Stark shift of hydantoin at 40 kV/cm

Treat hydantoin (SMILES O=C1CNC(=O)N1) as a rigid rotor with principal axes a, b and c, ignoring nuclear spin. Its calculated dipole (B3LYP/def2-SVPD) is 0.11 D along the a axis and 2.65 D along the b axis. With no angular momentum about the field, a state is a function of the field's direction n = (x, y, z) in the frame (a, b, c). In GHz, with its rounded rotational constants, a coupling of 0.5034 per D·kV/cm and L = −i n×∇ on the unit sphere,

H = 6.53 L_x² + 2.28 L_y² + 1.71 L_z² − 2.2x − 53.4y.

Bound its lowest eigenvalue E, and how well 40 kV/cm orients the dipole. All claims are about this model, not about experiment.

Bounds, including derived ones and any figure marked "at least", are rounded outwards (lower ones down, upper ones up), and the field term's minimum is rounded down. Gaps and percentages come from the printed bounds.

The field term alone gives E ≥ −53.4453. To use the kinetic energy, take Barta's bound E ≥ min Hψ/ψ with ψ = exp(k·n). The linear part of this local energy is (3.99k_x − 2.2)x + (8.24k_y − 53.4)y, when k_z = 0, and the rest is −6.53(n×k)_x² − 2.28(n×k)_y² − 1.71(n×k)_z². Cancelling the linear part, with k ≈ (0.551, 6.48, 0), proves E ≥ −275, worse than before. The better choice k = (0, 1.9, 0) has

Hψ/ψ ≈ −2.2x − 37.744y − 6.173x² − 23.573z².

Add 23.58(x² + y² + z² − 1), which is zero, and complete the squares:

17.41(x − 0.06319)² + 23.58(y − 0.8003)² + 0.0067z² − 38.754.

Done in exact fractions, this gives E ≥ −38.76.

From above, k = (0.1, 2.5, 0) has |⟨n⟩| = coth 2|k| − 1/(2|k|) = 0.800250, with |k| = 2.50200, and energy (0.800250/2.50200)(1.995·0.1² + 4.12·2.5² − 2.2·0.1 − 53.4·2.5). Hence E ≤ −34.52.

For a convergent ladder, keep the spherical harmonics up to J, and within the rest replace the field term by its minimum, about −53.4453. That lowers H and leaves only shell J + 1 coupled; higher shells lie above 1.71(J + 2)(J + 3) − 53.4453. At J = 0 the coupled levels solve E = −2.2²/[3(−49.46 − E)] − 53.4²/[3(−45.21 − E)], the rest of shell 1 lies at −44.64, and the bound is the least of all these.

J | lower | Ritz (upper) | gap/|E| | time
0 | −61 | 0 | 174% | 7 ms
1 | −52 | −27 | 71% | 6 ms
2 | −41.9 | −33.5 | 24% | 7 ms
3 | −35.71 | −34.87 | 2.4% | 7 ms
4 | −35.115 | −35.067 | 0.14% | 7 ms
5 | −35.0891 | −35.0868 | 0.0066% | 9 ms
6 | −35.088119 | −35.088044 | 0.00021% | 10 ms
7 | −35.088093 | −35.088091 | 5.7×10⁻⁶% | 10 ms

So the exponentials miss E by 10% from below and 1.6% from above, and the ladder passes them at J = 3 and J = 3. Second-order perturbation theory, −(2.2²/3.99 + 53.4²/8.24)/3 = −115.8, is too low by at least 80. Harmonic libration about the field, with quanta 13.52 and 26.41, gives half their sum less 53.4453, or −33.48, too high by at least 1.6. Taken alone, the dipole along a gives [−0.37844, −0.37843] and the dipole along b gives [−35.044, −35.043]; their sum is too low by at least 0.33.

E is concave in the field, and its slope against the relative field is −√(2.2² + 53.4²)⟨cos⟩, for the angle between dipole and field. At 39.6 and 40.4 kV/cm it is at least −34.65432 and −35.52239, against at most −35.08809 midway. So (−34.65432 + 35.08809)/0.01 ≤ √(2.2² + 53.4²)⟨cos⟩ ≤ (−35.08809 + 35.52239)/0.01, and for hydantoin ⟨cos⟩ lies in [0.81161, 0.81261]. The last Ritz state has ⟨n⟩ = (0.04, 0.811, 0), uncertified, for a dipole along (0.041, 0.999, 0). The next eigenvalue of this H, 3.99 above E without a field, lies in [−21.88675, −21.88670] by the last row's matrices, which is 13.2013 to 13.2014 above it.

Gaps and ratios use the printed bounds unless stated. Intermediate decimals and uncertified values are each rounded from full precision. The comparisons with E use the table's best bounds, which are tighter than the worked exponentials'.